The best order of 6 unequal line charges in a linear harmonic trap

6 classical particles move on the x axis: 3 of kind A (charge q = 1, trap energy 0.5x² − 0.1x), 2 of kind B (charge q = 1, trap energy 0.5x² − 0.5x) and 1 of kind C (charge q = 4, trap energy 2x² − 0.4x). A pair at distance r adds −qq′ ln r. Find the order in the ground state, and enclose its energy E₀.

Bounds, including the cost of other orders, are rounded outwards (lower ones down, upper ones up), and the closest rival's energy down and its slack up. Percentages come from the printed bounds.

In a fixed order each pair energy is convex in x′ − x, so it lies above its tangent at trial positions, a constant force qq′/r. The particles then decouple. With G the net force on one from the others and the linear term, minimizing kx²/2 − Gx, where k = q, gives E ≥ E_trial − Σ (kx − G)²/(2k) for that whole order. Take AACABB at −2.93, −1.93, −0.2, 1.47, 2.45, 3.45. For each later particle, a row gives the distance, the pair energy and the force on that particle.
A₁ | 1, 0, 1 | 2.73, −4.017206, 1.4652 | 4.4, −1.481605, 0.2273 | 5.38, −1.682688, 0.1859 | 6.38, −1.853168, 0.1567
A₂ | 1.73, −2.192486, 2.3121 | 3.4, −1.223775, 0.2941 | 4.38, −1.477049, 0.2283 | 5.38, −1.682688, 0.1859
C₃ | 1.67, −2.051295, 2.3952 | 2.65, −3.898239, 1.5094 | 3.65, −5.178909, 1.0959
A₄ | 0.98, 0.020203, 1.0204 | 1.98, −0.683097, 0.5051
B₅ | 1, 0, 1
particle | G | kx | slack
A₁ | −2.9351 | −2.93 | 1.3×10⁻⁵
A₂ | −1.9204 | −1.93 | 4.6×10⁻⁵
C₃ | −0.8232 | −0.8 | 6.7×10⁻⁵
A₄ | 1.4911 | 1.47 | 0.00022
B₅ | 2.444 | 2.45 | 1.8×10⁻⁵
B₆ | 3.4436 | 3.45 | 2.0×10⁻⁵
The rows' pair energies sum to −9.034667 − 6.575998 − 11.128443 − 0.662894, and the trap adds 13.736850. The minimum for AACABB is therefore in [−13.66554, −13.66515].

trial for AACABB | lower | upper | gap/(Σ_pairs qq′)
equal spacing 1.3 from −2.85, matched to the equilibrium | −15.7 | −12.9 | 9.3%
equilibrium rounded to 0.1 | −13.691 | −13.655 | 0.12%
equilibrium rounded to 0.01 | −13.66554 | −13.66515 | 0.0013%
equilibrium rounded to 0.001 | −13.6652480 | −13.6652446 | 1.1×10⁻⁵%
Here Σ_pairs qq′ = 30.

The closest rival, AAACBB, taken at −2.97, −2.01, −1.14, 0.51, 2.38, 3.41, has the unbalanced forces −0.011, 0.003, 0.008, 0.003, −0.013, 0.001, so it can't go below its energy less its slack, −13.6182 − 0.0002 = −13.6184. Certifying all 60 orders at their equilibria, in interval arithmetic, took 0.08 s. The table has the lowest 14 and the highest two.
rank | order | spacings | E, at least
1 | AACABB | 1.00, 1.73, 1.68, 0.97, 1.00 | −13.6652456
2 | AAACBB | 0.96, 0.87, 1.65, 1.87, 1.03 | −13.6183
3 | ACAABB | 1.92, 1.63, 0.84, 0.93, 0.99 | −13.509
4 | AACBAB | 1.00, 1.73, 1.74, 0.82, 1.06 | −13.308
5 | ACABAB | 1.92, 1.64, 0.89, 0.79, 1.04 | −13.166
6 | CAAABB | 1.64, 0.80, 0.80, 0.92, 0.98 | −13.091
7 | AACBBA | 1.00, 1.73, 1.76, 0.87, 0.87 | −12.923
8 | ACBAAB | 1.92, 1.70, 0.76, 0.83, 1.05 | −12.838
9 | ACABBA | 1.92, 1.65, 0.90, 0.84, 0.86 | −12.786
10 | CAABAB | 1.65, 0.81, 0.85, 0.78, 1.04 | −12.752
11 | ACBABA | 1.93, 1.71, 0.76, 0.89, 0.87 | −12.46
12 | CABAAB | 1.66, 0.85, 0.73, 0.82, 1.04 | −12.44
13 | CAABBA | 1.65, 0.81, 0.86, 0.83, 0.86 | −12.38
14 | AAABCB | 0.95, 0.85, 0.88, 1.53, 2.06 | −12.34
59 | BABAAC | 0.85, 0.85, 0.71, 0.76, 1.60 | −9.13
60 | BBAAAC | 0.90, 0.73, 0.75, 0.77, 1.61 | −8.81
The first equilibrium's energy is at most −13.6652455. So −13.6652456 ≤ E₀ ≤ −13.6652455, and the ground state is AACABB. Any other order costs at least 0.046 more, about 0.15% of Σ_pairs qq′.